Nine protons and eleven neutrons in the 0h11/2 shell with a schematic force: bounds on the lowest I = 13, T = 1 level

Nine protons and eleven neutrons occupy one j = 11/2 orbit, a finite basis of 24 states. In MeV,
H = n₁ − n₂ − 2 n₃ − n₄ − 2 n₆ − 2 n₈ + n₁₀ + 2 n₁₁,
where n_J counts the pairs of angular momentum J = 0, …, 11 (isospin 1 for even J, 0 for odd). Bound E, the lowest of the six levels with total spin I = 13 and isospin T = 1.

Bounds are rounded outwards (lower ones down, upper ones up). Gaps and percentages come from the printed numbers.

⟨H⟩ depends only on the mean n_J ≥ 0, so minimizing it under any conditions that every state obeys bounds E from below. There are 20·19/2 = 190 pairs, so E ≥ 190·(−2) = −380. Written as a sum over pairs, T² fixes Y = n₀ + n₂ + n₄ + n₆ + n₈ + n₁₀ at T(T + 1)/2 + 3·20·18/8 = 136. Likewise I² fixes X = 2 n₁ + 6 n₂ + 12 n₃ + 20 n₄ + 30 n₅ + 42 n₆ + 56 n₇ + 72 n₈ + 90 n₉ + 110 n₁₀ + 132 n₁₁ at I(I + 1) + 20·18·j(j + 1) = 182 + 12870 = 13052. These sum rules give −313.03, at n₃ = 800/39, n₈ = 136 and n₉ ≈ 33.49.

The square of the rank-k multipole operator (k = 2, …, 11) can't be negative. Recoupled into pairs, it is G_k = 20 + 2 Σ R_k(J) n_J ≥ 0, with R_k(J) = −12(−1)^J{11/2 11/2 J; 11/2 11/2 k} (a 6j symbol). The isovector one (k ≥ 1) is G′_k = 60 + 2 (Σ_(J even) − 3 Σ_(J odd)) R_k(J) n_J ≥ 0. The four holes form pairs too. In a channel of w = 2J + 1 (singlet) or 3(2J + 1) (triplet) states, reordering the operators counts h_J = n_J + w(1 − 2·20/24) ≥ 0 of them, so n₀ ≥ 2, n₁ ≥ 2, n₂ ≥ 10, n₃ ≥ 14/3, n₄ ≥ 18, n₅ ≥ 22/3, n₆ ≥ 26, n₇ ≥ 10, n₈ ≥ 34, n₉ ≥ 38/3, n₁₀ ≥ 42 and n₁₁ ≥ 46/3. The SO(5) quasi-spin Casimir gives n₀ = [(20 − v)(10 − v)/4 + t(t + 1) − 2]/12 at seniority v and reduced isospin t. State counting allows (v, t) = (4, 1), so n₀ = 2.

Of these 34 inequalities the minimum violates 20. Each step imposes the violated one that raises the bound most. Only the closest runners-up are named, and bounds come from the unrounded minima.
1. G₂ = 20 + (10010 n₀ + 9170 n₁ + 7562 n₂ + 5330 n₃ + 2690 n₄ − 70 n₅ − 2590 n₆ − 4438 n₇ − 5110 n₈ − 4030 n₉ − 550 n₁₀ + 6050 n₁₁)/5005 is −124 there. Imposing G₂ ≥ 0 gives E ≥ −221.59, at n₂ = 602/27, n₃ ≈ 19.97, n₈ ≈ 113.70 and n₁₁ ≈ 34.03. In its place, n₁₀ ≥ 42 would give −227.95, G′₇ (which was −127) would give −250.67 and G₈ (which was −38) would give −259.35.
2. G′₂ = 60 + (10010 n₀ − 27510 n₁ + 7562 n₂ − 15990 n₃ + 2690 n₄ + 210 n₅ − 2590 n₆ + 13314 n₇ − 5110 n₈ + 12090 n₉ − 550 n₁₀ − 18150 n₁₁)/5005 is −210 there. Imposing G′₂ ≥ 0 gives E ≥ −170.68, at n₂ ≈ 42.28, n₈ ≈ 91.74, n₉ ≈ 27.45, n₁₀ ≈ 1.98 and n₁₁ ≈ 26.55. In its place, n₇ ≥ 10 would give −191.69, n₁₀ ≥ 42 would give −193.34 and n₉ ≥ 38/3 would give −198.71.
3. Imposing n₁₀ ≥ 42 gives E ≥ −146.49, at n₂ ≈ 27.88, n₃ ≈ 21.12, n₈ ≈ 66.12, n₉ ≈ 25.94, n₁₀ = 42 and n₁₁ ≈ 6.94. In its place, G₁₁ (which was −31) would give −147.56.
4. Imposing n₁₁ ≥ 46/3 gives E ≥ −124.09, at n₂ ≈ 15.42, n₃ ≈ 12.08, n₆ ≈ 62.66, n₈ ≈ 15.92, n₉ ≈ 26.58, n₁₀ = 42 and n₁₁ = 46/3. In its place, G₃ (which was −75) would give −126.54.
5. Imposing n₄ ≥ 18 gives E ≥ −114.75, at n₂ ≈ 6.75, n₃ ≈ 12.08, n₄ = 18, n₆ ≈ 50.53, n₈ ≈ 18.72, n₉ ≈ 26.58, n₁₀ = 42 and n₁₁ = 46/3. In its place, n₅ ≥ 22/3 would give −115.55.
6. Imposing n₅ ≥ 22/3 gives E ≥ −106.22, at n₂ ≈ 9.09, n₃ ≈ 8.98, n₄ = 18, n₅ = 22/3, n₆ ≈ 38.79, n₈ ≈ 28.12, n₉ ≈ 22.35, n₁₀ = 42 and n₁₁ = 46/3. In its place, n₁ ≥ 2 would give −107.63.
7. Imposing n₁ ≥ 2 gives E ≥ −99.09, at n₁ = 2, n₂ ≈ 8.57, n₃ ≈ 6.16, n₄ = 18, n₅ = 22/3, n₆ ≈ 41.40, n₈ ≈ 26.03, n₉ ≈ 23.17, n₁₀ = 42 and n₁₁ = 46/3. In its place, G′₁₀ (which was −10) would give −102.58.
8. Imposing n₇ ≥ 10 gives E ≥ −95.56, at n₁ = 2, n₂ ≈ 12.97, n₃ = 475/72, n₄ = 18, n₅ = 22/3, n₆ ≈ 19.24, n₇ = 10, n₈ ≈ 43.79, n₉ = 917/72, n₁₀ = 42 and n₁₁ = 46/3. In its place, G′₆ (which was −15) would give −96.14.
9. G₆ = 20 + (4862 n₀ + 2006 n₁ − 1258 n₂ − 2210 n₃ − 425 n₄ + 1651 n₅ + 1203 n₆ − 1209 n₇ − 1335 n₈ + 1885 n₉ − 803 n₁₀ + 121 n₁₁)/2431 is −12.0 there. Imposing G₆ ≥ 0 gives E ≥ −92.59, at n₀ ≈ 4.09, n₁ = 2, n₂ ≈ 7.77, n₃ = 475/72, n₄ = 18, n₅ = 22/3, n₆ ≈ 20.87, n₇ = 10, n₈ ≈ 43.27, n₉ = 917/72, n₁₀ = 42 and n₁₁ = 46/3. In its place, n₆ ≥ 26 would give −93.14.
10. Imposing n₂ ≥ 10 gives E ≥ −92.14, at n₀ ≈ 1.23, n₁ = 2, n₂ = 10, n₃ ≈ 5.58, n₄ = 18, n₅ = 22/3, n₆ ≈ 26.79, n₇ = 10, n₈ ≈ 37.98, n₉ ≈ 12.81, n₁₀ = 42 and n₁₁ ≈ 16.28. In its place, n₆ ≥ 26 would give −92.20.
11. Imposing n₀ ≥ 2 gives E ≥ −91.45, at n₀ = 2, n₁ = 2, n₂ = 10, n₃ ≈ 5.50, n₄ = 18, n₅ = 22/3, n₆ ≈ 24.45, n₇ = 10, n₈ ≈ 39.55, n₉ ≈ 13.38, n₁₀ = 42 and n₁₁ ≈ 15.78.
12. Imposing n₆ ≥ 26 gives E ≥ −90.15, at n₀ = 2, n₁ = 2, n₂ = 10, n₃ ≈ 4.97, n₄ = 18, n₅ = 22/3, n₆ = 26, n₇ = 10, n₈ = 38, n₉ ≈ 13.80, n₁₀ = 42 and n₁₁ ≈ 15.89. In its place, G₇ (which was −0.34) would give −91.21.
Now all 34 hold, and G′₂, n₁₁ ≥ 46/3 and G₆ are no longer tight. The linear program's multipliers give a certificate, in which no term after the first is negative in this sector. Using Σ n_J = 190,
H = −73832/819 + (11/36) G₂ + (401/273) h₁₀ + (47/21) h₄ + (158/91) h₅ + (65/21) h₁ + (1564/1365) h₇ + (1093/455) h₂ + (314/91) h₀ + (76/91) h₆ − (122/91) (Y − 136) + (3/91) (X − 13052) ≥ −73832/819.
Leaving out one group at a time, the linear program falls to −99.97 without the hole pairs and to −90.67 without the even-rank G_k, and can spare seniority, the G′_k or the odd-rank G_k.

Trial states in this sector bound E from above. One of greatest G₂, with n_J ≈ 2.00, 2.00, 10.51, 4.78, 18.58, 7.61, 26.90, 10.09, 34.50, 12.70, 43.51, 16.81, gives E ≤ −82.32. The best I = 13, T = 1 vector in 23 determinants (60 ms), with n_J ≈ 2.00, 2.00, 10.10, 4.72, 18.20, 7.42, 26.66, 10.15, 36.69, 13.48, 42.35, 16.23, gives E ≤ −87.62. The best vector's excess of 2.53 MeV over −90.15 comes from the certificate's terms (multiplier times value in the unrounded state), led by (76/91)·0.658 for h₆ (22%), (401/273)·0.353 for h₁₀ (20%), (11/36)·1.49 for G₂ (18%), (47/21)·0.199 for h₄ (18%) and (1093/455)·0.0983 for h₂ (9%).

For O of the form a†a†a† (T1) or a†a†a (T2), the three-body terms of O†O + OO† ≥ 0 cancel, which leaves 61 matrix conditions on the n_J, of size ≤ 12. Step 12 violates three, above all T2 at rank 9/2 and isospin 1/2. With all 61, a minimum (uncertified) has n_J ≈ 2.00, 2.00, 10.00, 5.04, 18.00, 7.33, 26.12, 10.00, 37.88, 13.52, 42.00, 16.11.
conditions | E ≥ | gap | time
sum rules | −313.03 | 8538% | <1 ms
linear program | −90.15 | 96% | 10 ms
+ T1 | −90.15 | 96% | 50 ms
+ T2 | −89.86 | 85% | 90 ms
Gaps to the upper bound are shares of the 2.64 MeV of binding below −84.98, the mean energy of all T = 1 states. So −89.86 ≤ E ≤ −87.62 MeV, with the lower bound from the T2 row, whose own certificate isn't printed.

Nearby spins have these numbers of levels, two lower bounds and upper bound.
I | levels | linear program | + T1, T2 | E ≤
9 | 11 | −93.03 | −92.70 | −89.49
10 | 9 | −92.52 | −92.12 | −88.71
11 | 9 | −91.80 | −91.46 | −88.46
12 | 6 | −91.01 | −90.71 | −87.52
13 | 6 | −90.15 | −89.86 | −87.62
14 | 4 | −89.23 | −88.92 | −86.23
15 | 4 | −87.91 | −87.49 | −85.59
16 | 2 | −86.20 | −85.52 | −84.02
A further trial vector, of unrestricted spin, puts the lowest T = 1 level at or below −91.15. Run on all 19 possible spins, listed or not, the linear program leaves I ≤ 11 for it, the least bound among the rest being −91.01 at I = 12. Adding T1 and T2 excludes no more.